Replacing the long-range repulsion in an acyclic C₁₁H₁₃ radical by a short-range lower bound

The molecule is C₁₁H₁₃, with the SMILES [CH2]C(=C)C=CC(=C)C(=C)C=C. Its 11 carbons, numbered in that order, have one π orbital each, and the 10 bonds are 1–2–3, 4–5–6–7, 8–9, 10–11, 2–4, 6–8 and 8–10. The Hamiltonian is H = −t Σ hᵢⱼ + U Σ nᵢ↑nᵢ↓ + Σ Vᵢⱼ(nᵢ − 1)(nⱼ − 1), where hᵢⱼ = Σσ (c†ᵢσ cⱼσ + h.c.) hops along a bond. Here t = 2.4 eV and U = 8 eV. The geometry is idealized as flat, with bonds of 1.4 Å and 120° angles; 1–2–4–5, 2–4–5–6, 4–5–6–8, 5–6–8–10 and 6–8–10–11 are trans. The last sum has each pair of atoms once. At r Å apart, Vᵢⱼ is the screened form U/(2√(1 + 0.6117r²)) rounded to 0.01 eV, which at the shortest distances gives 2.70 eV at 1.40 Å, 1.87 eV at 2.42 Å and 1.66 eV at 2.80 Å.

E₀ is the lowest energy of this finite Pariser–Parr–Pople model with 11 π electrons. How much of the repulsion can a short-range model keep, while staying below it as an operator?

Bounds are rounded outwards (lower ones down, upper ones up), and the uniform repulsion W is rounded down. Errors come from the printed numbers.

Up to one-body terms the repulsion is ½Σᵢⱼ Vᵢⱼnᵢnⱼ, with Vᵢᵢ = U. Some of its rows are:
atom 1: 8.00, 2.70, 1.87, 1.87, 1.31, 1.02, 0.98, 0.82, 0.78, 0.69, 0.59
atom 2: 2.70, 8.00, 2.70, 2.70, 1.87, 1.31, 1.16, 1.02, 0.98, 0.82, 0.69
atom 3: 1.87, 2.70, 8.00, 1.87, 1.66, 1.16, 0.98, 0.98, 1.02, 0.78, 0.68
atom 4: 1.87, 2.70, 1.87, 8.00, 2.70, 1.87, 1.66, 1.31, 1.16, 1.02, 0.82
atom 5: 1.31, 1.87, 1.66, 2.70, 8.00, 2.70, 1.87, 1.87, 1.66, 1.31, 1.02
atom 6: 1.02, 1.31, 1.16, 1.87, 2.70, 8.00, 2.70, 2.70, 1.87, 1.87, 1.31

Put xᵢ = nᵢ − 1, so that Σxᵢ = 0; all eigenvalues below are on such neutral vectors. If V − W is positive semidefinite on them, dropping ½x·(V − W)x can only lower the energy. This is Onsager's argument, and it leaves the repulsion W and a one-body potential. The simpler model's ground state, tried in the full H, also gives an upper bound. A uniform on-site W can be as large as V's least eigenvalue, 4.630 eV, whose charge pattern is (0.04, −0.18, 0.08, 0.23, −0.35, 0.56, −0.23, −0.53, 0.21, 0.28, −0.11). With W = 4.63 eV, the dropped term's mean in H's numerical ground state is spread over V's eigenvectors as follows.

eigenvalue v | ⟨x²⟩ along it | ½(v − 4.63)⟨x²⟩
4.630 | 0.5548 | 0.000
4.760 | 0.5168 | 0.034
4.981 | 0.4889 | 0.086
5.393 | 0.4360 | 0.166
5.564 | 0.4329 | 0.202
6.079 | 0.2148 | 0.156
6.350 | 0.1666 | 0.143
6.773 | 0.1770 | 0.190
8.239 | 0.0797 | 0.144
11.608 | 0.0319 | 0.111

A small semidefinite program then chooses, for each of three ranges, a W that is positive semidefinite on neutral vectors and makes that mean nearly least, and V − W ⪰ 0 is checked exactly after rounding. The table has each entry where some W isn't 0.

atom or pair | V | W on-site | W up to one bond | W up to two bonds
1 | 8.00 | 6.16 | 5.61 | 7.58
2 | 8.00 | 4.11 | 5.89 | 7.16
3 | 8.00 | 5.93 | 6.21 | 7.24
4 | 8.00 | 4.97 | 5.59 | 6.34
5 | 8.00 | 4.37 | 5.17 | 5.05
6 | 8.00 | 4.44 | 5.22 | 5.76
7 | 8.00 | 5.25 | 5.97 | 5.64
8 | 8.00 | 4.05 | 5.22 | 6.33
9 | 8.00 | 5.75 | 5.72 | 6.32
10 | 8.00 | 4.70 | 5.75 | 5.49
11 | 8.00 | 5.21 | 6.27 | 5.73
1–2 | 2.70 | 0 | 0.68 | 2.17
2–3 | 2.70 | 0 | 0.80 | 1.94
2–4 | 2.70 | 0 | 0.62 | 1.52
4–5 | 2.70 | 0 | 0.34 | 0.50
5–6 | 2.70 | 0 | 0.34 | 0.40
6–7 | 2.70 | 0 | 0.45 | 0.47
6–8 | 2.70 | 0 | 0.29 | 0.97
8–9 | 2.70 | 0 | 0.32 | 1.12
8–10 | 2.70 | 0 | 0.42 | 0.85
10–11 | 2.70 | 0 | 0.82 | 0.44
1–3 | 1.87 | 0 | 0 | 1.41
1–4 | 1.87 | 0 | 0 | 1.03
2–5 | 1.87 | 0 | 0 | 0.13
3–4 | 1.87 | 0 | 0 | 0.81
4–6 | 1.87 | 0 | 0 | 0.09
5–7 | 1.87 | 0 | 0 | −0.29
5–8 | 1.87 | 0 | 0 | 0.11
6–9 | 1.87 | 0 | 0 | 0.40
6–10 | 1.87 | 0 | 0 | 0.16
7–8 | 1.87 | 0 | 0 | 0.21
8–11 | 1.87 | 0 | 0 | 0.23
9–10 | 1.87 | 0 | 0 | 0.11

Each interacting model's energy is certified by Barta's inequality in Lieb's cone of spin-reflection-positive states, in about 1.3 s. The best determinant found gives −16.897 eV, which is 2.014 eV above the last row's upper bound. Errors are measured from that bound, as shares of this correlation energy.

W | largest eigenvalue of V − W | dropped term's mean in H's state | Σ⟨nᵢ↑nᵢ↓⟩ in the simpler model | E₀ ≥ | E₀ ≤ | lower bound's error
none (Hartree) | 11.61 | 8.407 | 2.62 | −30.202 | −15.791 | 561%
uniform on-site | 6.98 | 1.232 | 1.70 | −20.236 | −18.809 | 66%
on-site | 6.67 | 0.872 | 1.64 | −19.842 | −18.847 | 46%
up to one bond | 4.85 | 0.367 | 1.59 | −19.294 | −18.896 | 19%
up to two bonds | 3.09 | 0.225 | 1.58 | −19.142 | −18.905 | 11%
all of V | 0.00 | 0.000 | 1.55 | −18.912 | −18.911 | –

Cutting V off in the fluctuations x, while keeping the one-body potential, isn't safe. Taking U alone or U and the bonds' Vᵢⱼ as W leaves least eigenvalues of −3.37 and −3.64 eV in V − W, and gives energies of about −15.433 and −18.734 eV, both above E₀.